An atom without the Pauli principle: 6 bosons around a charge 6

In atomic units and in the continuum, six bosons of unit mass around a fixed charge 6 have H = Σ (pᵢ²/2 − 6/rᵢ) + Σ 1/rᵢⱼ, with 15 pairs. Bound the lowest energy E.

Final and intermediate bounds are rounded outwards (lower ones down, upper ones up), with their coefficients rounded in the safe direction. Gaps and percentages come from the printed numbers.

1. No repulsion. All 6 can be in 1s, so E ≥ −6·6²/2 = −108.

2. Pair projections. Let Pᵢ project particle i on e^(−6r), outside which its energy is at least −9/2. Two particles in e^(−6r) have ⟨r₁₂⟩ = 35/96, so by Cauchy–Schwarz 1/rᵢⱼ ≥ (96/35)PᵢPⱼ. With n = Σ Pᵢ,
H ≥ −27 − 27n/2 + (48/35)n(n − 1).
Raising n lowers this while n < 315/64, so the worst n is 5: E ≥ −27 − 135/2 + 192/7 = −939/14 ≥ −67.08.

3. Hulthén screening. With v = δ/(e^(δr) − 1), 6 bosons in the potential −6v have at least S = −3(6 − δ/2)² = −108 + 18δ − 3δ²/4. A cloud with potential Q(1/r − v) turns p²/2 − 6/r into Q/6 of the screened operator plus 1 − Q/6 of the bare one, and each is filled separately. The kernel w = 1/r − v has a positive Fourier transform (Mathieu's inequality), and w(0) = δ/2. So the w-energy of 6 unit charges and a central −Q, self-energies included, isn't negative: Σ 1/rᵢⱼ ≥ QΣ w(rᵢ) − (6 + Q²)δ/4. Here and below, the rows show the best Q from a scan of integers, and a few others.
Q = 3: E ≥ (1/2)S − (1/2)·108 − (6/4 + 9/4)δ ≥ −108 + 5.25δ − 0.375δ², at least −89.63 for δ = 7.
Q = 4: E ≥ (2/3)S − (1/3)·108 − (6/4 + 16/4)δ ≥ −108 + 6.5δ − 0.5δ², at least −86.88 for δ = 6.5.
Q = 6: E ≥ S − (6/4 + 36/4)δ ≥ −108 + 7.5δ − 0.75δ², at least −89.25 for δ = 5.

4. Onsager's inequality with a fitted potential. The kernel (1 − e^(−μr))/r < 1/r is positive definite, and completing its square about a potential u(r)/r with u(0) = 0 gives Σ 1/rᵢⱼ ≥ Σ u(rᵢ)/rᵢ − ½∫(u′² + u″²/μ²)dr − 3μ. Choose a positive orbital φ with the cusp 6, and read off the Φ = u/r that makes it the ground state of p²/2 − 6/r + Φ. The rows are at and near φ's optimized power.
For φ = y·e^(−4.2r) with y = 1/(1 + 1.8r), the level is −8.82 and Φ = 10.8y + 3.24y². Then u′ = 7.56y² + 6.48y³, u″ = −1.8(15.12y³ + 19.44y⁴) and dr = −dy/(1.8y²), so
∫u′² = (7.56²/3 + 7.56·3.24 + 0.8·3.24²)/1.8 ≤ 28.86, ∫u″² = 1.8·(0.8·7.56² + 4·7.56·3.24 + 36·3.24²/7) ≤ 355.9,
and μ = 5 gives E ≥ −6·8.82 − 28.86/2 − 355.9/(2·5²) − 15 ≥ −89.47.
For φ = y²·e^(−3.4r) with y = 1/(1 + 1.3r), the level is −5.78 and Φ = 12.22y + 5.07y². Then u′ = 7.15y² + 10.14y³, u″ = −1.3(14.3y³ + 30.42y⁴) and dr = −dy/(1.3y²), so
∫u′² = (7.15²/3 + 7.15·5.07 + 0.8·5.07²)/1.3 ≤ 56.82, ∫u″² = 1.3·(0.8·7.15² + 4·7.15·5.07 + 36·5.07²/7) ≤ 413.6,
and μ = 5 gives E ≥ −6·5.78 − 56.82/2 − 413.6/(2·5²) − 15 ≥ −86.37.

5. A trial state. All 6 in e^(−ζr), where ⟨1/r₁₂⟩ = 5ζ/8, have ⟨H⟩ = 3ζ² − 36ζ + 75ζ/8. At ζ = 71/16, E ≤ −6·(71/16)²/2 = −15123/256 ≤ −59.07.

Result: −67.08 ≤ E ≤ −59.07. Relative to the trial energy's rise above step 1, 48.93, the gaps are 16.4% (pair projections), 56.8% (Onsager, Hulthén cloud) and 55.8% (Onsager, fitted orbital). The best product state has −60.18 (uncertified), 6.9 above the lower bound and 1.11 below the upper. For the power 2, the terms in μ come to about 23.27, or 85.2% of that bound's gap of 27.3.

Second case. Six bosons of unit mass around a fixed charge 7 have H = Σ (pᵢ²/2 − 7/rᵢ) + Σ 1/rᵢⱼ, with 15 pairs.

1. No repulsion. All 6 can be in 1s, so E ≥ −6·7²/2 = −147.

2. Pair projections. Let Pᵢ project particle i on e^(−7r), outside which its energy is at least −49/8. Two particles in e^(−7r) have ⟨r₁₂⟩ = 5/16, so by Cauchy–Schwarz 1/rᵢⱼ ≥ 3.2PᵢPⱼ. With n = Σ Pᵢ,
H ≥ −147/4 − 147n/8 + 1.6n(n − 1).
Raising n lowers this while n < 735/128, so the worst n is 6: E ≥ −147/4 − 441/4 + 48 = −99.

3. Onsager's inequality with a fitted potential. The kernel (1 − e^(−μr))/r < 1/r is positive definite, and completing its square about a potential u(r)/r with u(0) = 0 gives Σ 1/rᵢⱼ ≥ Σ u(rᵢ)/rᵢ − ½∫(u′² + u″²/μ²)dr − 3μ.
For φ = y^0.8·e^(−5.24r) with y = 1/(1 + 2.2r), the level is −13.7288 and Φ = 13.0944y + 3.4848y². Then u′ = 9.6096y² + 6.9696y³, u″ = −2.2(19.2192y³ + 20.9088y⁴) and dr = −dy/(2.2y²), so
∫u′² = (9.6096²/3 + 9.6096·3.4848 + 0.8·3.4848²)/2.2 ≤ 33.63, ∫u″² = 2.2·(0.8·9.6096² + 4·9.6096·3.4848 + 36·3.4848²/7) ≤ 594.7,
and μ = 6 gives E ≥ −6·13.7288 − 33.63/2 − 594.7/(2·6²) − 18 ≥ −125.45.
For φ = y^1.6·e^(−4.44r) with y = 1/(1 + 1.6r), the level is −9.8568 and Φ = 15.4624y + 5.3248y². Then u′ = 10.1376y² + 10.6496y³, u″ = −1.6(20.2752y³ + 31.9488y⁴) and dr = −dy/(1.6y²), so
∫u′² = (10.1376²/3 + 10.1376·5.3248 + 0.8·5.3248²)/1.6 ≤ 69.33, ∫u″² = 1.6·(0.8·10.1376² + 4·10.1376·5.3248 + 36·5.3248²/7) ≤ 710.4,
and μ = 6 gives E ≥ −6·9.8568 − 69.33/2 − 710.4/(2·6²) − 18 ≥ −121.68.
For φ = y³·e^(−3.4r) with y = 1/(1 + 1.2r), the level is −5.78 and Φ = 16.56y + 8.64y². Then u′ = 7.92y² + 17.28y³, u″ = −1.2(15.84y³ + 51.84y⁴) and dr = −dy/(1.2y²), so
∫u′² = (7.92²/3 + 7.92·8.64 + 0.8·8.64²)/1.2 ≤ 124.3, ∫u″² = 1.2·(0.8·7.92² + 4·7.92·8.64 + 36·8.64²/7) ≤ 849.4,
and μ = 7 gives E ≥ −6·5.78 − 124.3/2 − 849.4/(2·7²) − 21 ≥ −126.50.

4. A trial state. All 6 in e^(−ζr), where ⟨1/r₁₂⟩ = 5ζ/8, have ⟨H⟩ = 3ζ² − 42ζ + 75ζ/8. At ζ = 87/16, E ≤ −6·(87/16)²/2 = −22707/256 ≤ −88.69.

Result: −99 ≤ E ≤ −88.69. Relative to the trial energy's rise above step 1, 58.31, the gaps are 17.7% (pair projections) and 56.6% (Onsager, fitted orbital). The best product state has −89.78 (uncertified). For the power 1.6, the terms in μ come to about 27.87, or 84.5% of that bound's gap of 32.99.

Third case. Six bosons of unit mass around a fixed charge 9 have H = Σ (pᵢ²/2 − 9/rᵢ) + Σ 1/rᵢⱼ, with 15 pairs.

1. No repulsion. All 6 can be in 1s, so E ≥ −6·9²/2 = −243.

2. Pair projections. Let Pᵢ project particle i on e^(−9r), outside which its energy is at least −81/8. Two particles in e^(−9r) have ⟨r₁₂⟩ = 35/144, so by Cauchy–Schwarz 1/rᵢⱼ ≥ (144/35)PᵢPⱼ. With n = Σ Pᵢ,
H ≥ −243/4 − 243n/8 + (72/35)n(n − 1).
Raising n lowers this while n < 945/128, so the worst n is 6: E ≥ −243/4 − 729/4 + 432/7 = −1269/7 ≥ −181.3.

3. Hulthén screening. With v = δ/(e^(δr) − 1), 6 bosons in the potential −9v have at least S = −3(9 − δ/2)² = −243 + 27δ − 3δ²/4.
Q = 3: E ≥ (1/3)S − (2/3)·243 − (6/4 + 9/4)δ ≥ −243 + 5.25δ − 0.25δ², at least −215.5 for δ = 10.
Q = 4: E ≥ (4/9)S − (5/9)·243 − (6/4 + 16/4)δ ≥ −243 + 6.5δ − 0.3334δ², at least −211.4 for δ = 9.7.
Q = 6: E ≥ (2/3)S − (1/3)·243 − (6/4 + 36/4)δ ≥ −243 + 7.5δ − 0.5δ², at least −214.9 for δ = 7.5.

4. Onsager's inequality with a fitted potential. The kernel (1 − e^(−μr))/r < 1/r is positive definite, and completing its square about a potential u(r)/r with u(0) = 0 gives Σ 1/rᵢⱼ ≥ Σ u(rᵢ)/rᵢ − ½∫(u′² + u″²/μ²)dr − 3μ.
For φ = y^0.6·e^(−7.2r) with y = 1/(1 + 3r), the level is −25.92 and Φ = 18.36y + 4.32y². Then u′ = 14.04y² + 8.64y³, u″ = −3(28.08y³ + 25.92y⁴) and dr = −dy/(3y²), so
∫u′² = (14.04²/3 + 14.04·4.32 + 0.8·4.32²)/3 ≤ 47.10, ∫u″² = 3·(0.8·14.04² + 4·14.04·4.32 + 36·4.32²/7) ≤ 1489,
and μ = 8 gives E ≥ −6·25.92 − 47.10/2 − 1489/(2·8²) − 24 ≥ −214.8.
For φ = y^1.1·e^(−6.58r) with y = 1/(1 + 2.2r), the level is −21.6482 and Φ = 21.2476y + 5.5902y². Then u′ = 15.6574y² + 11.1804y³, u″ = −2.2(31.3148y³ + 33.5412y⁴) and dr = −dy/(2.2y²), so
∫u′² = (15.6574²/3 + 15.6574·5.5902 + 0.8·5.5902²)/2.2 ≤ 88.30, ∫u″² = 2.2·(0.8·15.6574² + 4·15.6574·5.5902 + 36·5.5902²/7) ≤ 1556,
and μ = 8 gives E ≥ −6·21.6482 − 88.30/2 − 1556/(2·8²) − 24 ≥ −210.2.
For φ = y²·e^(−6r) with y = 1/(1 + 1.5r), the level is −18 and Φ = 22.5y + 6.75y². Then u′ = 15.75y² + 13.5y³, u″ = −1.5(31.5y³ + 40.5y⁴) and dr = −dy/(1.5y²), so
∫u′² = (15.75²/3 + 15.75·6.75 + 0.8·6.75²)/1.5 = 150.3, ∫u″² = 1.5·(0.8·15.75² + 4·15.75·6.75 + 36·6.75²/7) ≤ 1288,
and μ = 8 gives E ≥ −6·18 − 150.3/2 − 1288/(2·8²) − 24 ≥ −217.3.

5. A trial state. All 6 in e^(−ζr), where ⟨1/r₁₂⟩ = 5ζ/8, have ⟨H⟩ = 3ζ² − 54ζ + 75ζ/8. At ζ = 119/16, E ≤ −6·(119/16)²/2 = −42483/256 ≤ −165.9.

Result: −181.3 ≤ E ≤ −165.9. Relative to the trial energy's rise above step 1, 77.1, the gaps are 20.0% (pair projections), 59.0% (Onsager, Hulthén cloud) and 57.5% (Onsager, fitted orbital). The best product state has −167.0 (uncertified). For the power 1.1, the terms in μ come to about 36.2, or 81.7% of that bound's gap of 44.3.